Inner projections for two electrons in a three-dimensional trap, with truncated Coulomb repulsion

Two electrons in ℝ³ have H = ½(p₁² + p₂² + r₁² + r₂²) + V in oscillator units, with V = 5/(1 + r) at distance r. E is the lowest level with relative angular momentum 0 (a singlet) and an unexcited centre of mass.

Bounds are rounded outwards (lower ones down, upper ones up). Gaps come from the printed numbers.

Write the state as f(r) times the free exp(−r²/4). On f, H = 3 + K + V, and means ⟨…⟩ have the weight r² exp(−r²/2). Here Krᵏ = k rᵏ − k(k + 1) rᵏ⁻², so Kr² = −6 + 2r² and Kr³ = −12r + 3r³. Its levels are 0, 2, 4, … ⟨Krᵏ⟩ = 0 and ⟨r⟩ = μ = 2√(2/π) ≈ 1.595769 give ⟨r²⟩ = 3, ⟨r³⟩ = 4μ, ⟨r⁴⟩ = 15, ⟨r⁵⟩ = 24μ, ⟨r⁶⟩ = 105 and ⟨r⁷⟩ = 192μ.

Schwarz's inequality gives V ≥ |g⟩⟨g|/⟨g²/V⟩ for any g. Choosing g = (K − ε)f makes this weaker repulsion solvable: it lifts as many of K's levels above ε as the quadratic form G = ⟨fg⟩ + ⟨g²/V⟩ has negative directions. Try f = 1, with Kf = 0 and 1/V = (1 + r)/5:
⟨(1 + r)f²⟩ = ⟨1 + r⟩ = 1 + μ.
So G ≈ 0.51915ε² − ε, negative from 0 to 1.926. Hence E − 3 ≥ 1.926.

At ε = 1.934, one level must be lifted:
f = 1 + 0.24r² − 0.025r³
g = −3.374 + 0.3r + 0.01584r² − 0.02665r³
⟨fg⟩ ≈ ⟨−3.374 + 0.3r − 0.79392r² + 0.1297r³ − 0.0036984r⁴ − 0.006792r⁵ + 0.00066625r⁶⟩ ≈ −4.69479
⟨g²/V⟩ ≈ ⟨2.276775 + 1.871895r − 0.4082577r² + 0.03448998r³ + 0.03471982r⁴ − 0.003316673r⁵ − 0.0000268099r⁶ + 0.0001420445r⁷⟩ ≈ 4.69375.
G ≈ −0.00104 < 0, so E − 3 ≥ 1.934. Bazley's projection on 1, 2, 4, 8 and 16 of K's eigenfunctions gives 1.9262, 1.9304, 1.9341, 1.93542 and 1.93579.

Building f from the first n of 1, r², r³, …, with Rayleigh–Ritz in the same, encloses E − 3. Gaps are relative to V's shift of this level, about 1.94.
n | lower | upper | gap | time
2 | 1.9304 | 1.9398 | 0.48% | 8 ms
3 | 1.9344 | 1.9365 | 0.11% | 10 ms
4 | 1.93550 | 1.93599 | 0.025% | 10 ms
6 | 1.935872 | 1.935904 | 0.0016% | 20 ms
8 | 1.9358981 | 1.9359003 | 0.00011% | 30 ms
12 | 1.935900144 | 1.935900158 | 7.2×10⁻⁷% | 60 ms
So 4.935900144 ≤ E ≤ 4.935900158.